The transverse-field Ising model on a 9-site fragment of the face-centred cubic lattice, at Γ = 0.5

With Pauli matrices on 9 sites, H = C − Γ Σ Xᵢ and C = Σ J ZᵢZⱼ over 16 bonds:
J = 2 on 4–8, 5–6, 5–8, 7–8, 7–9
J = 1 on 1–2, 1–3, 2–3, 4–5, 4–7, 5–7, 6–8, 8–9
J = −1 on 1–4, 2–4, 3–4
Bound the lowest energy E₀.

Bounds are rounded outwards (lower ones down, upper ones up), and the values g(b) are rounded down before they are summed. Errors come from the printed bounds.

C is least, −9, in 12 configurations, such as {1,2,4,6,7} down, which frustrates 1–2, 3–4, 4–7, 5–8, 8–9. So −9 − 9×0.5 = −13.5 ≤ E₀ ≤ −9. Give each site half of its bonds' energy, of size at most ½Σ|J|. Xᵢ anticommutes with that, so E₀ ≥ −5×√(0.5² + 1.5²) − 2×√(0.5² + 3²) − √(0.5² + 3.5²) − √(0.5² + 4²) ≥ −21.556. That ignores frustration. Sharing out only 0.1C, and bounding the rest by C's minimum, E₀ ≥ −0.9×9 − 5×√(0.5² + 0.15²) − 2×√(0.5² + 0.3²) − √(0.5² + 0.35²) − √(0.5² + 0.4²) ≥ −13.127.

No off-diagonal element is positive, so E₀ ≥ min Hψ/ψ over configurations, for any ψ > 0 (Barta). Take ψ = r^(C/2) with r = 0.694. If flipping site i raises C by 2bᵢ, then Hψ/ψ = Σ g(bᵢ) with g(b) = −b/2 − 0.5×0.694ᵇ, which is at least −4.027 at b = 8, −3.539 at 7, −3.056 at 6, −2.581 at 5, −2.116 at 4, −1.668 at 3, −1.241 at 2, −0.847 at 1, −0.5 at 0, −0.221 at −1, −0.039 at −2, 0.004 at −3, −0.156 at −4, −0.606 at −5, −1.476 at −6, −2.949 at −7, −5.292 at −8. The worst configuration at each value of C:
C | configurations | down spins of the worst | Hψ/ψ
−9 | 12 | {1,2,4,6,7} | g(4) + 2g(3) + 2g(2) + 4g(1) ≥ −11.322
−7 | 46 | {1,2,3,4,6,7} | g(5) + g(4) + g(3) + 2g(2) + g(1) + 3g(−1) ≥ −10.357
−5 | 76 | {5,7,8} | g(7) + 2g(3) + 3g(0) + 3g(−1) ≥ −9.038
−3 | 84 | {1,2,6,7} | g(6) + 2g(3) + g(1) + g(0) + 2g(−1) + g(−2) + g(−3) ≥ −8.216
−1 | 76 | {1,2,4,6} | g(5) + g(3) + 3g(1) + g(0) + g(−2) + g(−3) + g(−4) ≥ −7.481
1 | 60 | {1,5} | g(6) + 4g(1) + g(−1) + g(−3) + 2g(−4) ≥ −6.973
3 | 48 | {1,2,3,6,7} | g(6) + g(3) + g(1) + g(0) + g(−2) + 3g(−3) + g(−5) ≥ −6.704
5 | 34 | {1,2,4} | g(5) + 3g(1) + 2g(−3) + 3g(−4) ≥ −5.582
7 | 28 | {1,6} | g(3) + 3g(1) + g(−2) + 2g(−3) + 2g(−6) ≥ −7.192
9 | 22 | {1,2,6} | 2g(3) + 2g(−1) + g(−2) + g(−3) + g(−5) + 2g(−6) ≥ −7.371
11 | 4 | {1,2,3,5,6} | g(2) + g(−1) + g(−2) + 4g(−3) + g(−4) + g(−5) ≥ −2.247
13 | 8 | {1} | 3g(1) + 3g(−3) + 2g(−6) + g(−8) ≥ −10.773
15 | 12 | {1,2} | g(3) + 2g(−1) + 2g(−3) + g(−5) + 2g(−6) + g(−8) ≥ −10.952
21 | 2 | {1,2,3} | 5g(−3) + 2g(−6) + g(−7) + g(−8) ≥ −11.173
So Barta's bound is E₀ ≥ −11.322.

The eigenvector certifies −10.14258 ≤ E₀ ≤ −10.14257. It has mean X ≈ 0.47, and weight ≈ 0.66 on the 12 minima of C. Optimized Barta and Rayleigh bounds, with sizes counted after symmetry, and errors from that upper end relative to the 1.14257 that it gains below −9:
  log ψ ∝ C (1 parameter): −11.318 (103%) and −9.874 (24%)
  a weight per bond (8 parameters): −10.712 (50%) and −10.053 (7.8%)
  + ZᵢZⱼ at distance 2 (13 parameters): −10.488 (30%) and −10.1337 (0.78%)
  + all ZᵢZⱼ (14 parameters): −10.472 (29%) and −10.1337 (0.78%)
  + any function of each bᵢ (27 parameters, 0.1 s): −10.160 (1.5%) and −10.14173 (0.074%)
Minimizing ⟨H⟩ subject only to ⟨O†O⟩ ≥ 0 needs no enumeration. It gives −10.717 (50%; 47 moments) with O spanned by 1 and single Paulis, −10.451 (27%; 101 moments) with bond ZZ too and −10.1438 (0.11%; 497 moments, 0.4 s) with all bond strings.

The two simple lower bounds at other fields, each retuned, with wC shared out among the sites and the rest bounded by C's minimum:
Γ | w | anticommutation ≥ | r | Barta ≥ | E₀ ≤
0.25 | 0.05 | −11.07 | 0.625 | −9.99 | −9.30
1 | 0.2 | −17.26 | 0.768 | −14.51 | −12.94
3 | 0.55 | −33.74 | 0.8786 | −30.04 | −28.88
10 | 1 | −92.81 | 0.9548 | −91.16 | −90.69